Sums of squares for a spin-½ chain of period two with YXY, YIY, YZY and ZXX terms

Each cell n ∈ ℤ has two spins ½, with Pauli matrices (Xₙ, Yₙ, Zₙ) and (X′ₙ, Y′ₙ, Z′ₙ), and

H = Σₙ [Y′ₙXₙ₊₁Y′ₙ₊₁ + YₙYₙ₊₁ − 0.5 (YₙZ′ₙYₙ₊₁ + ZₙX′ₙXₙ₊₁)].

Bound the ground-state energy per cell, e, by writing H as a constant plus squares.

Bounds are rounded outwards (lower ones down, upper ones up). Gaps come from the printed numbers, unless stated otherwise.

Term by term, e ≥ −3. Anticommuting terms do better: (Y′₁X₂Y′₂ − 0.5Z₁X′₁X₂ + Y₂Y₃)² = 2.25, which leaves −0.5Y₁Z′₁Y₂, so e ≥ −1.5 − 0.5 = −2.

A square A†A has a nonnegative mean, and a Pauli string's lies in [−1, 1]. Write ≃ for equality once summed over translates.
A = 10 + 7Y₂Y₃ − 2Z₁X′₁X₂ + 7Y′₁X₂Y′₂ has A†A = 202 + 140Y₂Y₃ − 40Z₁X′₁X₂ + 140Y′₁X₂Y′₂ ≃ 202 + 140Y₁Y₂ − 40Z₁X′₁X₂ + 140Y′₁X₂Y′₂.
B = 9 − 9Y₁Z′₁Y₂ − 2Z₁X′₁X₂ − 2Z₂X′₂X₃ has B†B = 170 − 162Y₁Z′₁Y₂ − 36Z₁X′₁X₂ − 36Z₂X′₂X₃ ≃ 170 − 162Y₁Z′₁Y₂ − 72Z₁X′₁X₂.
The summand of H is then ≃ 0.00714 A†A + 0.00298 B†B − 1.94888 + 0.0004 Y₁Y₂ − 0.01724 Y₁Z′₁Y₂ + 0.00016 Z₁X′₁X₂ + 0.0004 Y′₁X₂Y′₂, so e ≥ −1.94888 − 0.0004 − 0.01724 − 0.00016 − 0.0004 = −1.96708.

Matrix-product states of bond dimension χ give e ≤ −1.49999 (χ = 2), −1.769 (χ = 4), −1.806 (χ = 8), −1.811 (χ = 16) and −1.812 (χ = 32). From its unrounded means, the best has ⟨A†A⟩ = 20.1 and ⟨B†B⟩ = 3.2. With their weights these contribute 0.144 + 0.010 = 0.154 to its excess of about 0.155 over −1.96708, and the leftover strings the rest. The best product state found has −1.500, which puts the correlation energy at about 0.312. Gaps to −1.812 below are fractions of that.

A semidefinite program finds the best squares built from all strings, of limited length, in a window of sites (ordered 1, 1′, 2, …), with leftover terms of H bounded by their size:

most factors | most sites spanned | window | strings | e ≥ | gap | time
1 | 1 | 4 | 13 | −3 | 381% | 0.02 s
1 | 1 | 12 | 37 | −3 | 381% | 0.02 s
2 | 2 | 4 | 40 | −2.066 | 81% | 0.03 s
2 | 2 | 10 | 112 | −2.025 | 68% | 0.06 s
2 | 3 | 6 | 100 | −1.923 | 36% | 0.05 s
3 | 3 | 4 | 112 | −2.058 | 79% | 0.04 s
3 | 3 | 6 | 208 | −1.887 | 24% | 0.1 s
2 | 3 | 10 | 184 | −1.904 | 29% | 0.1 s
3 | 3 | 8 | 304 | −1.854 | 13% | 0.4 s
3 | 3 | 12 | 496 | −1.841 | 9.3% | 2 s
3 | 4 | 6 | 397 | −1.880 | 22% | 0.3 s
4 | 4 | 6 | 640 | −1.880 | 22% | 0.9 s

So −1.841 ≤ e ≤ −1.812. The lower bound comes from the row (3, 3, 12), by a separate certificate that is not printed. The row (3, 3, 8) falls from −1.854 to −1.858 when the squares may not use Yₙ anywhere and −1.858 without Y′ₙZₙ₊₁Y′ₙ₊₁. Dropping the identity, YₙZ′ₙYₙ₊₁, Y′ₙXₙ₊₁Y′ₙ₊₁, Xₙ, YₙYₙ₊₁ or Z′ₙ alone widens its unrounded gap by under 2%. Other strings, which it uses no more than these, were not tested.

uncertified mean | best row's optimum | trial state
Y′ₙXₙ₊₁Y′ₙ₊₁ | −0.641 | −0.656
YₙYₙ₊₁ | −0.633 | −0.598
YₙZ′ₙYₙ₊₁ | 0.938 | 0.960
ZₙX′ₙXₙ₊₁ | 0.197 | 0.156